Which solvable potential comes closest to a Coulomb, logarithmic and linear potential for charmonium?

In the continuum in three dimensions, H = −0.625∇² + V(r), in GeV and GeV⁻¹, for two quarks of mass 1.6, with V(r) = −0.25/r + 0.2 ln r + 0.1r. With n radial nodes, bound the levels (n = 0, ℓ = 0), (n = 0, ℓ = 1), (n = 0, ℓ = 2) and (n = 2, ℓ = 0) by pointwise comparison with solvable potentials. Errors, in brackets, are relative to the kinetic energy.

Bounds are rounded outwards (lower ones down, upper ones up). Errors and the gap come from the printed numbers.

Let U be V plus the centrifugal term. If U − W ≥ c everywhere, min–max puts each level above c plus W's level, and U − W ≤ c puts it below. Each c is proved in interval arithmetic, for rounded parameters. Only some of the forms tried are listed. On each side the last is the best, leaving aside any that barely improves on a simpler one. Errors are measured from the middle of the node count's interval.

For n = 0, ℓ = 0, U = −0.25/r + 0.2 ln r + 0.1r, and a validated node count gives 0.4440 < E < 0.4441, with a kinetic energy near 0.285.
- The Coulomb form, W = 0.625[s(s − 1)/r² − b/r], has the level 0.625[−b²/(2n + 2s)²]. With s = 1 and b = 1.28: W = −0.8/r and U − W ≥ 0.5974, tightest at r ≈ 1.5. Adding 0.625[−(1.28/2)²] ≈ −0.2560 gives E ≥ 0.341 (36%).
- The Pöschl–Teller form, W = 0.625[α²s(s − 1)/sinh²(αr) − α²b(b + 1) sech²(αr)], has the level 0.625[−α²(b − s − 2n)²] if b > s + 2n. With α = 0.48, s = 0.81 and b = 2.02: W = −0.0221616/sinh²(0.48r) − 0.8784576 sech²(0.48r) and U − W ≥ 0.6103, tightest at r ≈ 0.59 and 2.6. Adding 0.625[−(0.48·1.21)²] ≈ −0.2108 gives E ≥ 0.399 (16%).
- From below, the search found no gain from moving s away from 1 in the Coulomb form.
- The oscillator form, W = 0.625[s(s − 1)/r² + b²r²], has the level 0.625[b(4n + 2s + 1)]. With s = 1 and b = 0.286: W = 0.0511225r² and U − W ≤ 0.0175, tightest at r ≈ 2.3. Adding 0.625[0.286·3] ≈ 0.5363 gives E ≤ 0.554 (39%).
- The trigonometric Rosen–Morse form, W = 0.625[s(s − 1)α²/sin²(αr) − bα cot(αr)], has the level 0.625[−b²/(2n + 2s)² + α²(n + s)²] inside a wall at π/α. With α = 0.51, s = 1.18 and b = 1.24: W = 0.034528275/sin²(0.51r) − 0.39525 cot(0.51r) and U − W ≤ 0.4188, tightest at r ≈ 0.73 and 2.9. Adding 0.625[0.6018² − (1.24/2.36)²] ≈ 0.0538 gives E ≤ 0.473 (10%).
- From above, the search found no gain from moving s away from 1 in the oscillator form.
The gap is 26%. This is how far the two best curves lie from U:
r | 0.48 | 1 | 1.9 | 3.1 | 4.5
probability inside r | 2% | 14% | 49% | 85% | 98%
Pöschl–Teller, below | 0.0137 | 0.0324 | 0.0172 | 0.0126 | 0.1317
trigonometric Rosen–Morse, above | 0.0440 | 0.0071 | 0.0114 | 0.0017 | 0.1347

For n = 0, ℓ = 1, U = −0.25/r + 0.2 ln r + 0.1r + 1.25/r², and a validated node count gives 0.79049 < E < 0.79050, with a kinetic energy near 0.312.
- Coulomb, with s = 2 and b = 2.7: W = 1.25/r² − 1.6875/r and U − W ≥ 0.9986, tightest at r ≈ 2.9. Adding 0.625[−(2.7/4)²] ≈ −0.2848 gives E ≥ 0.713 (25%).
- Pöschl–Teller, with α = 0.2, s = 1.71 and b = 5.96: W = 0.0303525/sinh²(0.2r) − 1.03704 sech²(0.2r) and U − W ≥ 1.23311, tightest at r ≈ 1.9 and 4.4. Adding 0.625[−(0.2·4.25)²] ≈ −0.45156 gives E ≥ 0.7815 (2.9%).
- Oscillator, with s = 2 and b = 0.199: W = 1.25/r² + 0.024750625r² and U − W ≤ 0.2261, tightest at r ≈ 3.6. Adding 0.625[0.199·5] ≈ 0.6219 gives E ≤ 0.848 (18%).
- Trigonometric Rosen–Morse, with α = 0.3, s = 2.39 and b = 2.67: W = 0.186868125/sin²(0.3r) − 0.500625 cot(0.3r) and U − W ≤ 0.6732, tightest at r ≈ 1.8 and 4.4. Adding 0.625[0.717² − (2.67/4.78)²] ≈ 0.1263002 gives E ≤ 0.7996 (2.9%).

For n = 0, ℓ = 2, U = −0.25/r + 0.2 ln r + 0.1r + 3.75/r², and a validated node count gives 1.03095 < E < 1.03096, with a kinetic energy near 0.355.
- Coulomb, with s = 3 and b = 4.41: W = 3.75/r² − 2.75625/r and U − W ≥ 1.3034, tightest at r ≈ 4.1. Adding 0.625[−(4.41/6)²] ≈ −0.3376 gives E ≥ 0.965 (19%).
- Pöschl–Teller, with α = 0.14, s = 2.66 and b = 9.68: W = 0.0540911/sinh²(0.14r) − 1.2664344 sech²(0.14r) and U − W ≥ 1.63053, tightest at r ≈ 2.9 and 5.7. Adding 0.625[−(0.14·7.02)²] ≈ −0.60368 gives E ≥ 1.0268 (1.2%).
- Oscillator, with s = 3 and b = 0.164: W = 3.75/r² + 0.01681r² and U − W ≤ 0.3552, tightest at r ≈ 4.6. Adding 0.625[0.164·7] ≈ 0.7175 gives E ≤ 1.073 (12%).
- Trigonometric Rosen–Morse, with α = 0.22, s = 3.65 and b = 4.47: W = 0.292593125/sin²(0.22r) − 0.614625 cot(0.22r) and U − W ≤ 0.86715, tightest at r ≈ 2.9 and 5.6. Adding 0.625[0.803² − (4.47/7.3)²] ≈ 0.16866 gives E ≤ 1.0359 (1.4%).

For n = 2, ℓ = 0, U = −0.25/r + 0.2 ln r + 0.1r, and a validated node count gives 1.2833 < E < 1.2834, with a kinetic energy near 0.435.
- Pöschl–Teller, with α = 0.19, s = 0.75 and b = 7.94: W = −0.00423046875/sinh²(0.19r) − 1.601567475 sech²(0.19r) and U − W ≥ 1.446, tightest at r ≈ 0.61 and 6.9. Adding 0.625[−(0.19·3.19)²] ≈ −0.2296 gives E ≥ 1.216 (15%).
- Oscillator, with s = 1 and b = 0.13: W = 0.0105625r² and U − W ≤ 0.5397, tightest at r ≈ 6.5. Adding 0.625[0.13·11] ≈ 0.8938 gives E ≤ 1.434 (35%).
- Trigonometric Rosen–Morse, with α = 0.25, s = 1.63 and b = 2.84: W = 0.04011328125/sin²(0.25r) − 0.44375 cot(0.25r) and U − W ≤ 0.9364, tightest at r ≈ 1.0 and 7.6. Adding 0.625[0.9075² − (2.84/7.26)²] ≈ 0.4191 gives E ≤ 1.356 (17%).

By these comparisons, the step from (n = 0, ℓ = 2) up to (n = 2, ℓ = 0) is between 0.18 and 0.33, which proves their order.